Weighted cluster bounds for the depleted Kondo model on a chain with four-rings, pentagons and three sites per cell at n = 1

Spin-½ electrons move on an infinite one-dimensional lattice with sites A, B and C in each cell. Each site i of kind A or C also has a localized spin ½, labelled i′. Each cell's bonds, with the far end's cell offset in brackets, are of three types:
  α: A–B, B–C
  β: A–C(1)
  γ: B–A(1), C–B(1)
Coordination numbers are 3 for A and C, and 4 for B.

  H = −Σ_bonds t T_ij + Σ_sites J_K S_i·S_i′,

with T_ij = Σ_σ (c†_iσ c_jσ + h.c.), n_i = n_i↑ + n_i↓ and S_i the spin at i. Here t = 1; J_K = −4 on A and C; J_K = 0 on B. There is n = 1 electron per site, and e is the ground-state energy per site. How well do clusters of 2 to 6 sites, and stars, bound e from below?

Bounds are rounded outwards (lower ones down, upper ones up), and levels are rounded down unless marked “about”. Unless stated otherwise, gaps and percentages come from the printed numbers.

Single bonds. Sharing each site's terms equally among its bonds writes H as a sum of two-site operators h.
  α, 2 per cell (1 = A, 2 = B): h = −T_12 − (4/3) S_1·S_1′. With N = 0 to 4 electrons the lowest levels are 0, −1/6 − (1/6)√37 ≥ −1.1805, −2.0621, −1/6 − (1/6)√37 ≥ −1.1805 and 0.
  β, 1 per cell (1 = A, 2 = C): h = −T_12 − (4/3)(S_1·S_1′ + S_2·S_2′). The levels are 0, −4/3, −2.1977, −4/3 and 0.
  γ, 2 per cell (1 = B, 2 = A): h = −T_12 − (4/3) S_2·S_2′. The levels are 0, −1/6 − (1/6)√37 ≥ −1.1805, −2.0621, −1/6 − (1/6)√37 ≥ −1.1805 and 0.
The minima add, so e ≥ [2 × (−2.0621) − 2.1977 + 2 × (−2.0621)]/3 ≥ −3.4821.

Stars. Give each site its own terms and half of each of its bonds. Its neighbours then enter through a single orbital 2, with hopping ½√(Σt²).
  A and C: Σt² = 3 × 1², so h = −√0.75 T_12 − 4 S_1·S_1′, with lowest levels 0, −1.5, −2.1327, −1.5 and 0 for N = 0 to 4.
  B: Σt² = 4 × 1², so h = −T_12, with lowest levels 0, −1, −2, −1 and 0 for N = 0 to 4.
So e ≥ [2 × (−2.1327) − 2.0000]/3 ≥ −2.0885.

Upper bounds come from trial states. Uncorrelated sites, filled at random so as to minimize just the on-site terms, have energy −2/3. A Fermi sea among frozen local spins (hardly any net spin) gives e ≤ −1.7573. Matrix-product states of bond dimension 16, 40 and 100 give e ≤ −1.6333, −1.6936 and −1.7358. A gap is the distance from a lower bound to −1.7573, relative to the energy −2/3 + 1.7573 ≈ 1.0906 gained over the uncorrelated sites.

Anderson's clusters. Averaging a ground state over the lattice's symmetries keeps its energy and gives equivalent terms equal means. The equivalent sites are A ~ C. So if a cluster operator h has the same total coefficient, for each type of term, as one cell of H − μ Σ n_i, then 3e − 3μ = ⟨h⟩, which is at least the lowest level λ of h over all sectors of particle number and Sᶻ. Each bound has its own best μ, and a cluster's means refer to a mixture of the lowest states of h with the right density. Several clusters (I, II, …) may share h, and then their λ add. In equal sharing, each of them counts once for every symmetric copy that it has per cell. The table gives the lower bound on e when each total is shared equally, and when the shares are optimized. Sites are named by position, so B1 is site B of cell 1.
row | sites | shape | bonds | largest sector | equal weights | optimized | gap | seconds
(a) | A0 B0 A1; A0 B0 C1 | path; path | 1α 1γ; 1α 1β | 28 | −2.7658 | −2.6613 | 83% | 0.2
(b) | A0 B0 C1; A0 C1 B2 | path; path | 1α 1β; 1β 1γ | 28 | −3.1172 | −2.9104 | 106% | 0.1
(c) | A0 B0 A1 C1 | path | 1α 1β 1γ | 173 | −2.6413 | −2.6094 | 78% | 0.1
(d) | A0 B1 C1 B2 | star | 1α 1β 1γ | 104 | −2.3725 | −2.1977 | 40% | <0.1
(e) | A0 B0 C0 B1 C1 | 5-ring | 3α 1β 1γ | 650 | −2.4859 | −2.4103 | 60% | 0.7
(f) | A0 B1 C1 A2 B2 | 4-ring, one dangling site | 2α 1β 2γ | 650 | −2.1113 | −2.0311 | 25% | 0.6
(g) | A0 B0 C0 A1 B1 C1 | 4-ring, two 5-rings | 4α 1β 2γ | 4272 | −2.2999 | −2.2531 | 45% | 6
(h) | A0 B1 C1 A2 B2 C3 | 4-ring, two dangling sites | 2α 2β 2γ | 4272 | −2.0469 | −1.9528 | 18% | 6
With equal weights (e) and (g) each lose to some smaller cluster. Optimized, (f) with 5 sites beats every equal-weight row. At equal size, optimized (h) beats (g) despite having fewer bonds.

Number the sites as listed, from 1. Row (a) has bonds α 12, γ 23 in I and α 12, β 13 in II. Its optimized weights, at μ = 0, round to
  h on I = −1.14 T_12 − 2 T_23 − 3.55 S_3·S_3′.
  h on II = −0.86 T_12 − T_13 − 4.45 S_1·S_1′.
With 0, 1, 2, … electrons the lowest levels are about 0.00, −2.70, −4.82, −4.968, −4.82, −2.70, 0.00 on I; 0.00, −1.99, −3.016, −3.016, −3.016, −1.99, 0.00 on II. The proved minima give e ≥ [−4.9682 − 3.0158]/3 ≥ −2.6614. A separate certificate, not shown, has less rounded coefficients, and its own minima over all particle numbers give −2.6613.

Row (c) has bonds α 12, β 14, γ 23. Its optimized weights, at μ = 0, round to
  h = −2 T_12 − T_14 − 2 T_23 − 4.39 S_1·S_1′ − 3.61 S_3·S_3′.
The levels are about 0.00, −3.47, −6.38, −7.37, −7.828, −7.37, −6.38, −3.47, 0.00. The proved minimum gives e ≥ −7.8282/3 = −2.6094.

Row (d) has bonds α 23, β 13, γ 34. Its optimized weights, at μ = 0, round to
  h = −2 T_23 − T_13 − 2 T_34 − 8 S_3·S_3′.
The levels are about 0.00, −4.16, −6.593, −6.593, −6.593, −6.593, −6.593, −4.16, 0.00. The proved minimum gives e ≥ −6.5931/3 = −2.1977.

Row (f) has bonds α 23 45, β 13, γ 24 35. In its certificate, at μ = 0, h is the sum over rows of the coefficient times the average of the operators.
operators | equal share | mean at equal shares (uncertified) | optimized coefficient, rounded
T_ij on α bonds, total −2:
  T_23 | 1/2 | 0.75 | −1.39
  T_45 | 1/2 | 1.15 | −0.61
T_ij on γ bonds, total −2:
  T_24 | 1/2 | 1.15 | −0.61
  T_35 | 1/2 | 0.75 | −1.39
S_i·S_i′ on A and C, total −8:
  S_1·S_1′ | 1/3 | 0.17 | 0
  S_3·S_3′ | 1/3 | 0.13 | −6.51
  S_4·S_4′ | 1/3 | 0.13 | −1.49
The terms that leave no choice add −T_13.
The levels are about 0.00, −3.24, −5.27, −5.84, −6.093, −6.093, −6.093, −5.84, −5.27, −3.24, 0.00. The proved minimum gives e ≥ −6.0933/3 = −2.0311. Equal weights let ⟨T_24⟩ exceed ⟨T_35⟩ by 0.40, and the optimum brings both to about 0.96.

Reweighting (f) gains 0.0802, or 23% of its gap at equal weights. By the unrounded bounds of separate runs, reweighting only T_ij gives 37% of that gain, only S_i·S_i′ gives 27% and only n_i gives under 1%. Reweighting all but T_ij gives 27%, all but S_i·S_i′ gives 37% and all but n_i gives over 99%.

The gap 0.2738 of (f) splits among the terms of H by the difference of their uncertified means:
term | coefficient per site | mean in the bound | in the best trial state | part of the gap
T_ij on α bonds | −2/3 | 0.9556 | 0.8143 | 0.094
T_ij on β bonds | −1/3 | 1.2274 | 0.9268 | 0.100
T_ij on γ bonds | −2/3 | 0.9556 | 0.8310 | 0.083
S_i·S_i′ on A and C | −8/3 | 0.1305 | 0.1318 | −0.003

Result: −1.9528 ≤ e ≤ −1.7573, a gap of 18%. The lower bound comes from row (h), by a separate certificate that is not shown.